Lower bounds from smaller clusters, for a biexciton with hole mass 1.5 and electron masses 1.5 and 1 in a plane

Four point charges move in a continuous plane, with H = Σ pᵢ²/2mᵢ + Σᵢ<ⱼ qᵢqⱼ/rᵢⱼ and ħ = 1. Particles 1 to 4 have charges +1, +1, −1, −1 and masses 1.5, 1.5, 1.5, 1. E is the bottom of the spectrum, at zero total momentum, with identical particles symmetric in space. Labels such as 13 name groups of particles. Bound E by splitting H.

Bounds are rounded outwards (lower ones down, upper ones up), with each ν in the sums over pairs rounded down. Gaps, and percentages of them, come from the printed numbers.

If H is split into pieces, E is at least the sum of their ground energies. An attraction −g/r with kinetic energy νk²/2, where the momentum k is conjugate to the separation, has the ground energy −2g²/ν. An isolated pair has ν = 1/mᵢ + 1/mⱼ:
attracting pairs | g | ν | energy alone
13, 23 | 1 | 4/3 | −1.5
14, 24 | 1 | 5/3 | −1.2

Drop the repulsions (12, 34) and divide each particle's kinetic energy equally among its attractions. Rounded down, the pairs get ν₁₃ = ν₂₃ = 2/3; ν₁₄ = ν₂₄ = 5/6, so E ≥ −2[2 × 1/(2/3) + 2 × 1/(5/6)] = −10.8000. Better, particle 1 gives 0.62 to 13 and 0.38 to 14; 2 gives 0.62 to 23 and 0.38 to 24; 3 gives 0.5 to 13 and 0.5 to 23; 4 gives 0.5 to 14 and 0.5 to 24. Then ν₁₃ = ν₂₃ = 0.7466; ν₁₄ = ν₂₄ = 0.7533, and E ≥ −2[2 × 1/0.7466 + 2 × 1/0.7533] ≥ −10.6676.

At zero total momentum p₁ can be eliminated, and any combination Σcₙpₙ with cⱼ − cᵢ = 1 (and c₁ = 0) is conjugate to the separation of i and j. A semidefinite program picks
k₁₃ = 0.62p₂ + p₃ + 0.43p₄, ν₁₃ = 1.02
k₁₄ = 0.49p₂ + 0.34p₃ + p₄, ν₁₄ = 1.143
k₂₃ = −0.62p₂ + 0.38p₃ − 0.19p₄, ν₂₃ = 1.02
k₂₄ = −0.49p₂ − 0.15p₃ + 0.51p₄, ν₂₄ = 1.143
To three decimals, Σνk² is 1.333p₂² + 1.325p₃² + 1.666p₄² + 1.333p₂·p₃ + 1.333p₂·p₄ + 1.332p₃·p₄, and twice the kinetic energy is 1.333p₂² + 1.333p₃² + 1.667p₄² + 1.333p₂·p₃ + 1.333p₂·p₄ + 1.333p₃·p₄. Unrounded, the latter minus the former is positive semidefinite. So E ≥ −2[2 × 1/1.02 + 2 × 1/1.143] ≥ −7.4212.

A triple can also keep part of a repulsion. Each takes a positive part of the kinetic form, which fixes its three ν (rounded here, with their shares of the isolated values; the rest of each is spent in triples that lack that pair). Its energy is at least inf (hφ)/φ for its Hamiltonian h and any φ > 0 (Barta). Here log φ is a polynomial of 255 terms in compactified distances, and Bernstein expansions verify the infimum. With optimized shares:
134 (and likewise 234): potential −0.4/r₁₃ − 0.56/r₁₄ + 0.5/r₃₄, with ν₁₃ = 0.5169 (39%), ν₁₄ = 0.8222 (49%), ν₃₄ = 0.1636 (9.8%). Its pair 14 alone would have −0.7628, and the triple is above −0.82220.
123: potential −0.6/r₁₃ − 0.6/r₂₃ + 0.62/r₁₂, with ν₁₃ = 0.7707 (58%), ν₂₃ = 0.7707 (58%), ν₁₂ = 0.1956 (15%). Its pair 13 alone would have −0.9342, and the triple is above −1.10172.
124: potential −0.44/r₁₄ − 0.44/r₂₄ + 0.38/r₁₂, with ν₁₄ = 0.7239 (43%), ν₂₄ = 0.7239 (43%), ν₁₂ = 0.0907 (6.8%). Its pair 14 alone would have −0.5349, and the triple is above −0.72517.
So E ≥ −2 × 0.82220 − 1.10172 − 0.72517 ≥ −3.4713.

From above, 200 correlated Gaussians give E ≤ −2.9619, in ball arithmetic. Relative to that energy:
pieces | E ≥ | gap | seconds
pairs, equal shares | −10.8000 | 265% | –
pairs, tuned shares | −10.6676 | 260% | –
pairs, mixed momenta | −7.4212 | 151% | 0.02
triples | −3.4713 | 17% | 140
Thus −3.4713 ≤ E ≤ −2.9619, from the row for triples. Triples close 89% of the gap that pairs leave.

The rest is uncertified. The triples' own trial energies add up to −3.4276, so up to about 8.6% of their gap comes from bounding them, and the rest from the splitting. With the repulsions dropped, the best triples would give about −7.11. In the Gaussian state the repulsion is 1.17 (12) and 1.15 (34), or 52% of the pairs' gap of 4.4593. Each triple's mean in that state exceeds its bound. The last column is the loss, relative to |E|, of the best splitting without that triple and its copies.
triple | mean | excess, over all copies | loss without it
134 (×2) | −0.68370 | 0.27700 | 48%
123 | −0.98323 | 0.11849 | 15%
124 | −0.61136 | 0.11381 | 7.1%

The relaxations' optimal ⟨1/r⟩, beside the Gaussian state's:
pairs | coupling | pairs' optimum | triples' optimum | Gaussians
12 | +1 | dropped | 1.0 | 1.17
13, 23 | −1 | 3.92 | 2.4 | 2.24
14, 24 | −1 | 3.50 | 2.1 | 1.88
34 | +1 | dropped | 0.97 | 1.15